Ground-state bootstrap of a loop of three Josephson junctions

Superconducting islands 1 and 2 and the ground, 0, are joined by the junctions 1–0, 1–2 (area 0.5, flux phase π/2) and 2–0 (area 2). A junction of the default area, 1, has capacitance C and Josephson energy 10, in units of e²/2C. A further capacitance 2C joins each of 1–0 and 2–0. H = 4nᵀc⁻¹n + V, where c is the capacitance matrix in units of C, nⱼ = −i ∂/∂φⱼ counts Cooper pairs, with no cut-off, and
  V = −10 cos φ₁ − 20 cos φ₂ + 5 sin(φ₁ − φ₂).
Bound the ground energy E₀ on both sides.

Bounds, including derived ones, are rounded outwards (lower ones down, upper ones up). Gaps and growth factors come from the printed numbers.

Here c = [3.5, −0.5; −0.5, 4.5], so the charging energy is (36n₁² + 8n₁n₂ + 28n₂²)/31. For an angle θ, write i[H, θ] = 2κm with [θ, m] = i, and V′ = i[m, V]. The stationarity of m sin tθ is the recursion 2κt⟨m cos tθ m⟩ = ⟨V′ sin tθ⟩ − ½κt³⟨cos tθ⟩. For instance, at t = 1:
  θ = φ₁: κ = 36/31, m = (9n₁ + n₂)/9, V′ = (90 sin φ₁ + 20 sin φ₂ + 40 cos(φ₁ − φ₂))/9
    ⟨m cos θ m⟩ = (1395 − 162⟨cos φ₁⟩ + 620⟨sin φ₂⟩ − 1395⟨cos 2φ₁⟩ − 310⟨cos(φ₁ + φ₂)⟩ + 310⟨cos(φ₁ − φ₂)⟩ + 620⟨sin(2φ₁ − φ₂)⟩)/648
  θ = φ₁ − φ₂: κ = 56/31, m = (4n₁ − 3n₂)/7, V′ = (40 sin φ₁ − 60 sin φ₂ + 35 cos(φ₁ − φ₂))/7
    ⟨m cos θ m⟩ = (1860⟨cos φ₁⟩ + 1240⟨cos φ₂⟩ − 392⟨cos(φ₁ − φ₂)⟩ − 1240⟨cos(2φ₁ − φ₂)⟩ − 1860⟨cos(φ₁ − 2φ₂)⟩ + 1085⟨sin(2φ₁ − 2φ₂)⟩)/1568
  θ = φ₂: κ = 28/31, m = (n₁ + 7n₂)/7, V′ = (10 sin φ₁ + 140 sin φ₂ − 30 cos(φ₁ − φ₂))/7
    ⟨m cos θ m⟩ = (2170 − 465⟨sin φ₁⟩ − 98⟨cos φ₂⟩ − 155⟨cos(φ₁ + φ₂)⟩ + 155⟨cos(φ₁ − φ₂)⟩ − 2170⟨cos 2φ₂⟩ + 465⟨sin(φ₁ − 2φ₂)⟩)/392

For a real periodic F, H is the local energy ε = (H exp F)/exp F plus a positive form in the operators ∂ⱼ − ∂ⱼF. Take
  F = 1.7 cos φ₁ + 2.9 cos φ₂ − 0.7 sin(φ₁ − φ₂)
  ∂₁F = −1.7 sin φ₁ − 0.7 cos(φ₁ − φ₂)
  ∂₂F = −2.9 sin φ₂ + 0.7 cos(φ₁ − φ₂)
  ε = (−9174 − 12440 cos φ₁ + 2436 sin φ₁ − 26940 cos φ₂ − 1904 sin φ₂ + 2601 cos 2φ₁ + 986 cos(φ₁ + φ₂) − 986 cos(φ₁ − φ₂) + 5790 sin(φ₁ − φ₂) + 5887 cos 2φ₂ − 1904 sin(2φ₁ − φ₂) − 2436 sin(φ₁ − 2φ₂) − 686 cos(2φ₁ − 2φ₂))/1550
A sum of squares proves ε ≥ −26.74, so E₀ ≥ −26.74. With more harmonics,
  F = 1.79 cos φ₁ + 3.51 cos φ₂ − 0.01 cos 2φ₁ − 0.91 sin(φ₁ − φ₂) − 0.11 cos 2φ₂ + 0.11 sin(φ₁ − 2φ₂)
  ε = (−1274127 − 1221356 cos φ₁ + 389584 sin φ₁ − 2460452 cos φ₂ − 260624 sin φ₂ + 281169 cos 2φ₁ + 125658 cos(φ₁ + φ₂) − 21112 sin(φ₁ + φ₂) − 125658 cos(φ₁ − φ₂) + 419814 sin(φ₁ − φ₂) + 800807 cos 2φ₂ + 27566 sin 2φ₂ − 6444 cos 3φ₁ − 1404 cos(2φ₁ + φ₂) + 1404 cos(2φ₁ − φ₂) − 260624 sin(2φ₁ − φ₂) − 7876 cos(φ₁ + 2φ₂) − 308 sin(φ₁ + 2φ₂) + 7876 cos(φ₁ − 2φ₂) − 310692 sin(φ₁ − 2φ₂) − 108108 cos 3φ₂ + 36 cos 4φ₁ + 2912 sin(3φ₁ − φ₂) + 88 cos(2φ₁ + 2φ₂) − 116022 cos(2φ₁ − 2φ₂) + 27566 sin(2φ₁ − 2φ₂) + 124410 sin(φ₁ − 3φ₂) + 3388 cos 4φ₂ − 308 sin(3φ₁ − 2φ₂) + 40040 cos(2φ₁ − 3φ₂) − 6292 sin(φ₁ − 4φ₂) − 3993 cos(2φ₁ − 4φ₂))/155000
Now ε ≥ −26.43, so E₀ ≥ −26.43.

At level L, an operator O combines products of up to L of V's exponentials, and of up to L − 1 with one nⱼ. Every state has ⟨O†O⟩ ≥ 0, and the ground state is stationary and has ⟨O†[H, O]⟩ ≥ 0 too. The least and greatest ⟨H⟩ that they allow bound E₀, by exactly checked semidefinite duals. The gap is from the lower bound to the best trial energy, relative to the zero-point energy, E₀ − min V ≈ 5.61.

L | operators | lower, from ⟨O†O⟩ alone | lower | upper | gap | seconds
1 | 9 | −26.27 | −26.25 | none | 0.040 | 0.07
2 | 33 | −26.0291 | −26.02601 | −25.77 | 8.2×10⁻⁵ | 1

Trial states give E₀ ≤ −25.965 (a product state) and E₀ ≤ −26.02555 (all |nⱼ| ≤ 15). With constraints left out at level 2:

restriction | lower | distance from the best trial energy grows by
only multiples of one term's angle | −26.02631 | ×1.7
⟨O†[H, O]⟩ ≥ 0 only at level 1, stationarity kept | −26.0288 | ×7.1
no product of two exponentials | −26.0309 | ×12
no new operator uses φ₁ | −26.0281 | ×5.5
no new operator uses φ₂ | −26.0287 | ×6.8

The constraints bound other means too. The last two columns are uncertified.

mean of | certified at level 2, with ⟨H⟩ ≤ the trial energy | an optimum of ⟨O†O⟩ ≥ 0 at level 1 | product state
cos φ₁ | [0.81558, 0.81571] | 0.82 | 0.82
sin(φ₁ − φ₂) | [−0.47544, −0.47536] | −0.48 | −0.46
cos φ₂ | [0.91092, 0.91097] | 0.91 | 0.91
n₁² | [1.0688, 1.0701] | 0.95 | 1.06
n₁n₂ | [−0.19175, −0.19147] | −0.17 | 0 within 10⁻⁴
cos(φ₁ − φ₂) | [0.69925, 0.69937] | 0.70 | 0.69
n₂² | [1.69872, 1.69917] | 1.58 | 1.68

With a flux phase of 0 on junction 1–2 instead, level 2 and a trial state put E₀ in [−28.95809, −28.95757], lower by at least 2.93. With a flux phase of π on junction 1–2 instead, level 2 and a trial state put E₀ in [−20.8208, −20.8188], higher by at least 5.20. The harmonic approximation min V + ½Σω, with min V ≈ −31.638 and ω ≈ 5.20, 6.33, gives −25.873, which is provably too high.